Casimir bounds for Fe₁₃ as a wheel of 12 with spokes to alternate sites

All 13 sites are Fe³⁺ (s = 5/2). H = Σ J Sᵢ·Sⱼ over 18 bonds (model values, cm⁻¹):
J = 60 on 3–13, 9–13
J = 20 on 1–2, 1–12, 1–13, 2–3, 3–4, 4–5, 5–6, 5–13, 6–7, 7–8, 7–13, 8–9, 9–10, 10–11, 11–12, 11–13
Bound E₀, the lowest of its 1.3×10¹⁰ energies, by splitting H into solvable pieces.

Bounds, including those in the coupled state's steps, are rounded outwards (lower ones down, upper ones up). Gaps, the slack and its shares come from the printed numbers.

If H is a sum of pieces, E₀ is at least the sum of their lowest eigenvalues. S(A) sums the spins on the sites A, so S(A)² = Σ s(s+1) + 2Σ Sᵢ·Sⱼ. Two such spins of sizes a and b, coupled to c (written a ⊗ b → c), have S(A)·S(B) = [c(c+1) − a(a+1) − b(b+1)]/2. Images are under the 4 symmetries generated by (1 5)(2 4)(6 12)(7 11)(8 10) and (1 7)(2 8)(3 9)(4 10)(5 11)(6 12).

Minimizing each bond, E₀ ≥ −16×20×(5/2)×(5/2 + 1) − 2×60×(5/2)×(5/2 + 1) = −3850. That would need S₁₃·S(1,3,5,7,9,11) = −6×8.75 = −52.5, below its minimum −40.

A star is a site with some of its neighbours. A linear program shares the couplings among stars:
  20 S₁·S(2,12,13) ≥ −20×(5/2)×(15/2 + 1) = −425; likewise S₅·S(4,6,13), S₇·S(6,8,13) and S₁₁·S(10,12,13)
  20 S₃·S(2,4,13) ≥ −20×(5/2)×(15/2 + 1) = −425; likewise S₉·S(8,10,13)
  40 S₁₃·S(3,9) ≥ −40×(5/2)×(5 + 1) = −600
Pairs in several pieces get their full J: 40 + 20 = 60 on 3–13 (and pairs equivalent by symmetry). So E₀ ≥ −4×425 − 2×425 − 600 = −3150. Bicliques such as S(1,3)·S(2,13) gain nothing.

Any state's mean energy bounds E₀ from above. A collinear state with 2, 4, 6, 8, 10, 12, 13 down satisfies every bond and gives −2×375 − 16×125 = −2750. In a coupled state Sᵢ acts as gᵢS(A) (projection theorem), with g = 1 at first. Joining A to B adds the energy K times the product S(A)·S(B), where K = Σ J gᵢgⱼ over the bonds between them:
  Align S(1,11) to 5: g = 1/2.
  Align S(4,8,10,13) to 10: g = 1/4.
  Align S(5,7) to 5: g = 1/2.
  S(4,8,10,13) with S₉, 10 ⊗ 5/2 → 15/2: product (63.75 − 110 − 8.75)/2 = −27.5, K = 2×20×(1/4) + 60×(1/4) = 25, energy −687.5; g scales by (110 − 27.5)/63.75 = 22/17 and −5/17.
  S₂ with S(4,8,9,10,13), 5/2 ⊗ 15/2 → 10: product (110 − 8.75 − 63.75)/2 = 18.75, K = 0, energy 0; g scales by (8.75 + 18.75)/110 = 1/4 and 3/4.
  S(2,4,8,9,10,13) with S₃, 10 ⊗ 5/2 → 15/2: product (63.75 − 110 − 8.75)/2 = −27.5, K = 20×(1/4) + 20×(33/136) + 60×(33/136) = 415/17, energy −22825/34; g scales by (110 − 27.5)/63.75 = 22/17 and −5/17.
  S(2,3,4,8,9,10,13) with S₁₂, 15/2 ⊗ 5/2 → 10: product (110 − 63.75 − 8.75)/2 = 18.75, K = 0, energy 0; g scales by (63.75 + 18.75)/110 = 3/4 and 1/4.
  S(1,11) with S(2,3,4,8,9,10,12,13), 5 ⊗ 10 → 5: product (30 − 30 − 110)/2 = −55, K = 20×(33/136)×(1/2) + 2×20×(1/4)×(1/2) + 3×20×(1089/4624)×(1/2) > 14.4917, energy < −797.04; g scales by (30 − 55)/30 = −5/6 and 11/6.
  S(1,2,3,4,8…13) with S₆, 5 ⊗ 5/2 → 15/2: product (63.75 − 30 − 8.75)/2 = 12.5, K = 0, energy 0; g scales by (30 + 12.5)/63.75 = 2/3 and 1/3.
  S(1,2,3,4,6,8…13) with S(5,7), 15/2 ⊗ 5 → 5/2: product (8.75 − 63.75 − 30)/2 = −42.5, K = 4×20×(1331/4624)×(1/2) + 2×20×(1/3)×(1/2) > 18.1805, energy < −772.67.
So E₀ ≤ −687.5 − 22825/34 − 797.04 − 772.67 < −2928.5, with S = 5/2.

method | certified E₀ | relative gap to −3018.7
18 bonds | ≥ −3850.0 | 28%
+ 87 stars | ≥ −3150.0 | 4.3%
+ 6 bicliques | ≥ −3150.0 | 4.3%
+ mixtures of S(A)², S(B)², S(A)·S(B) on pairs, ≤ 6 connected sites, stars or bicliques (0.2 s) | ≥ −3150.0 | 4.3%
SDP, ⟨O†O⟩ ≥ 0 for O linear in the spins (25 moments, <0.1 s) | ≥ −3850.1 | 28%
SDP, O quadratic (845 moments, 0.9 s) | ≥ −3022.9 | 0.14%
collinear | ≤ −2750.0 | 8.9%
coupled | ≤ −2928.5 | 3.0%
matrix-product state (80 multiplets kept, S = 5/2, 3 s) | ≤ −3018.7 | 0

Uncertified ⟨Sᵢ·Sⱼ⟩, averaged over images, in the matrix-product state (coupled state in brackets): −7.20 (−6.35) on 1–2, −7.11 (−6.98) on 1–12, −6.13 (−6.30) on 1–13, −6.82 (−6.82) on 2–3, −6.99 (−6.77) on 3–13. The last split's slack, −3018.7 + 3150 = 131.3, divides among its pieces by how far their means in that state (from unrounded correlations) exceed their minima:
piece | mean | minimum | share with images
20 S₁·S(2,12,13) | −408.7 | −425 | 50%
40 S₁₃·S(3,9) | −559 | −600 | 31%
20 S₃·S(2,4,13) | −412.4 | −425 | 19%